Three strictly correlated electrons in a dome-shaped cloud with a dome-shaped core

In continuous three-dimensional space, three electrons have a density ρ that is the sum of a part ∝ (1 − r²/4) for r < 2, holding 1.5, and a part ∝ (1 − r²/100) for r < 10, holding 1.5. Pairs at distance d repel with w = 1/d. V is the least mean repulsion of any plan, a joint distribution of the 3 positions with density ρ.

Bounds on V and on integrals are rounded outwards (lower ones down, upper ones up), and percentages come from the printed numbers unless stated otherwise. The tangent's constant term is rounded down.

For a closed-form bound, project each position stereographically to a unit vector X in four dimensions, with r = 3.2 on the equator. Then 1/d = cc′/|X − X′| for c² = 6.4/(10.24 + r²). By its tangent in |X − X′|² near 1.7², 1/|X − X′| is at least 0.6787 + 0.2035 X·X′. The pair sums are squares of Σc and ΣcX less self-terms, and a mean square is at least the squared mean. With ∫ρc ≥ 1.670, ∫ρc² ≤ 1.042 and |∫ρcX| ≥ 0.56, this gives V ≥ ½[0.6787(1.670² − 1.042) + 0.2035(0.56² − 1.042)] ≥ 0.518.

Upper bounds. The mean number N(r) within r is 1, 2 at r = 1.46, 5.45. Cut ρ into 1200 thin shells of equal weight, deal them into 400 equally likely configurations, optimize each one's angles and rotate it at random. Placing electrons at N(r) = t, 1 + t, 2 + t for 0 < t < 1 gives V ≤ 0.5664, the zigzag t, 2 − t, 2 + t gives 0.5292, and annealing the deal gives 0.5292 (2 s).

Lower bounds. Suppose w ≥ g = u(r) + u(r′) + Σ_{l≤L} K_l(r, r′) P_l(cos θ) at all radii and mutual angles θ, where each kernel K_l is positive semidefinite. Summed over all pairs and self-pairs, its term is a sum of squared multipole moments, which average at least those of ρ (zero for l > 0). So V ≥ 2∫ρu + ½∬ρρK₀ − ½Σ∫ρK_l(r, r). A semidefinite program finds g in 18 radial splines, and interval arithmetic checks it everywhere, lowering it slightly where needed. Gaps to the best plan are relative to its repulsion:
L | unknowns | V ≥ | gap | time | g at r = r′ = 1.9
0 | 171 | 0.4976 | 6.0% | 5 s | 0.259
1 | 342 | 0.5259 | 0.62% | 6 s | 0.304 + 0.044 cos θ
2 | 513 | no gain | 0.62% | 8 s | 0.304 + 0.045 cos θ
3 | 684 | no gain | 0.62% | 7 s | 0.304 + 0.044 cos θ
Terms of g under 0.0005 in size are left out.

So 0.5259 ≤ V ≤ 0.5292. What follows is uncertified. In the best plan, multipole fluctuations account for 41% of the unrounded gap (l = 0), 21% (l = 1) and 3% (l = 3). The rest is any other l, w − g on the plan's pairs, and discretization.

The bound's derivative approximates the Kantorovich potential v = δV/δρ; a trap −v would balance the repulsion. The last three columns are averages over the best plan, for an electron at r and for the count within r:
r | N(r) | ρ | v − v(8.5) | r² × outward force | distance to nearest neighbour | count's variance
0.77 | 0.20 | 0.096 | 0.457 | 0.02 | 5.1 | 0.16
1.2 | 0.64 | 0.073 | 0.422 | 0.17 | 2.9 | 0.23
1.4 | 0.92 | 0.058 | 0.401 | 0.24 | 2.9 | 0.08
1.6 | 1.20 | 0.041 | 0.378 | 0.32 | 2.9 | 0.16
1.9 | 1.50 | 0.012 | 0.343 | 0.44 | 3.0 | 0.25
4.5 | 1.80 | 0.00071 | 0.147 | 0.97 | 5.1 | 0.16
5.9 | 2.11 | 0.00058 | 0.0816 | 1.29 | 6.0 | 0.10
7 | 2.41 | 0.00046 | 0.0421 | 1.61 | 6.8 | 0.24
8.5 | 2.80 | 0.00025 | 0 | 1.85 | 8.6 | 0.16

How closely the rounded series for g follow w at r = r′ = 1.9:
θ | w | L = 1 | L = 2 | L = 3
15° | 2.016 | 0.347 | 0.347 | 0.347
30° | 1.017 | 0.342 | 0.343 | 0.342
45° | 0.688 | 0.335 | 0.336 | 0.335
60° | 0.526 | 0.326 | 0.327 | 0.326
75° | 0.432 | 0.315 | 0.316 | 0.315
90° | 0.372 | 0.304 | 0.304 | 0.304
105° | 0.332 | 0.293 | 0.292 | 0.293
120° | 0.304 | 0.282 | 0.282 | 0.282
150° | 0.272 | 0.266 | 0.265 | 0.266
180° | 0.263 | 0.260 | 0.259 | 0.260

Each program's dual is a relaxed pair distribution. In any plan 3 + 2⟨Σ_{i<j} P_l(cos θ)⟩ is a mean square, but these distributions need to keep it nonnegative only for l ≤ L:
l | L = 1 | L = 2 | L = 3 | plan
1 | 0.3 | 0.3 | 0.3 | 0.5
2 | 3 | 3 | 3 | 3
3 | 2.3 | 2.3 | 2.3 | 2.4
4 | 4 | 4 | 4 | 4
5 | 1.2 | 1.2 | 1.3 | 2.6
6 | 5 | 5 | 5 | 3

Some of the plan's configurations, as radii and angles from the outermost, with their repulsion before rounding:
6.1 at 0°, 4.9 at 142°, 0.61 at 90°: repulsion 0.451
6.7 at 0°, 3.8 at 133°, 0.90 at 83°: repulsion 0.473
7.3 at 0°, 1.9 at 118°, 1.1 at 78°: repulsion 0.595
8.3 at 0°, 1.7 at 108°, 1.2 at 84°: repulsion 0.578
9.0 at 0°, 1.5 at 100°, 1.4 at 91°: repulsion 0.560